A particle in a convex pentagon

The vertices are A(1, 0), B(3, 0), C(5, 1), D(1, 4) and E(0, 1). Bound the lowest eigenvalue λ of the continuum −∇² with hard walls.

Bounds are rounded outwards (lower ones down, upper ones up), and mean energies are rounded up. Gaps and errors come from the printed bounds.

Each side has a linear function d that vanishes on it, and a point's distance from it is d/|∇d|.

side | function | length | value at (2, 3/2) | length/distance
AB | d₁ = y | 2 | 3/2 | 4/3
BC | d₂ = 2y + 3 − x | √5 | 4 | 5/4
CD | d₃ = 19 − 3x − 4y | 5 | 7 | 25/7
DE | d₄ = 3x + 1 − y | √10 | 11/2 | 20/11
EA | d₅ = x + y − 1 | √2 | 5/2 | 4/5

The area is S = 11, the perimeter P = 13.813, and the last column adds up to Q = 8.7729. As 5d₁ + d₃ + d₄ = 20, the inradius is R ≤ 20/(5 + 5 + √10) ≤ 1.520. With j = 2.4048255… the first zero of J₀, the classical inequalities for convex regions give:

name | inequality | bound
Hersch | λ ≥ (π/2R)² | 1.067
Makai | λ ≥ (πP/4S)² | 0.9726
Faber–Krahn | λ ≥ πj²/S | 1.651
Pólya–Szegő | λ ≤ j²Q/2S | 2.307
Pólya | λ ≤ (πP/2S)² | 3.891

Next, |∇ψ|² = (1/2)(∂xψ − ∂yψ)² + (1/2)(∂xψ + ∂yψ)². The longest chords in these directions are (10/3)×(1, −1) (between D and (13/3, 2/3)) and (16/7)×(1, 1) (between A and (23/7, 16/7)). On a chord t×v, the squared derivative along v costs at least π²/t², so λ ≥ π²(9/200 + 49/512) ≥ 1.388.

Barta's bound is the infimum of −∇²φ/φ for a positive φ. With φ = d₁^0.6 d₂^0.4 d₃ d₄^0.9 d₅^0.3 that ratio is

0.24/d₁² + 1.2/d₂² + 0.9/d₄² + 0.42/d₅² − 0.96/(d₁d₂) + 4.8/(d₁d₃) + 1.08/(d₁d₄) − 0.36/(d₁d₅) + 4/(d₂d₃) + 3.6/(d₂d₄) − 0.24/(d₂d₅) + 9/(d₃d₄) + 4.2/(d₃d₅) − 1.08/(d₄d₅).

Exact Bernstein coefficients on 12 triangles show it to be at least 1.25. At (1.7, 1.4), where d = (1.4, 4.1, 8.3, 4.7, 2.1), it is 1.256. This bound is below Faber–Krahn's.

Crouzeix–Raviart elements prove λ₂ ≥ 4.05, so Temple's bound is mean − variance/(4.05 − mean). The trial states are d₁d₂d₃d₄d₅ times a polynomial. The mean energy and variance below belong to the polynomial that is best for Temple, and Rayleigh's upper bound has its own.

degree | terms | mean | variance | Temple | Rayleigh | gap/Rayleigh | time
0 | 1 | 2.838 | 8.67 | no bound | 2.838 | – | 7 ms
1 | 3 | 2.181 | 1.5286 | 1.363 | 2.114 | 36% | 8 ms
2 | 6 | 2.1352 | 1.06 | 1.581 | 1.989 | 21% | 10 ms
4 | 15 | 2.272 | 1.023 | 1.696 | 1.941 | 13% | 20 ms
6 | 28 | 2.2562 | 0.866 | 1.773 | 1.930 | 8.1% | 30 ms
8 | 45 | 2.241 | 0.773 | 1.813 | 1.9269 | 5.9% | 40 ms

Lehmann–Goerisch with 556 quintic finite-element functions gives 1.924566 ≤ λ ≤ 1.924569. Measured from the latter, Temple's error at degree 8 is about 48 times Rayleigh's. At B, with 153.4°, ψ grows as r^1.17, but these polynomials as r².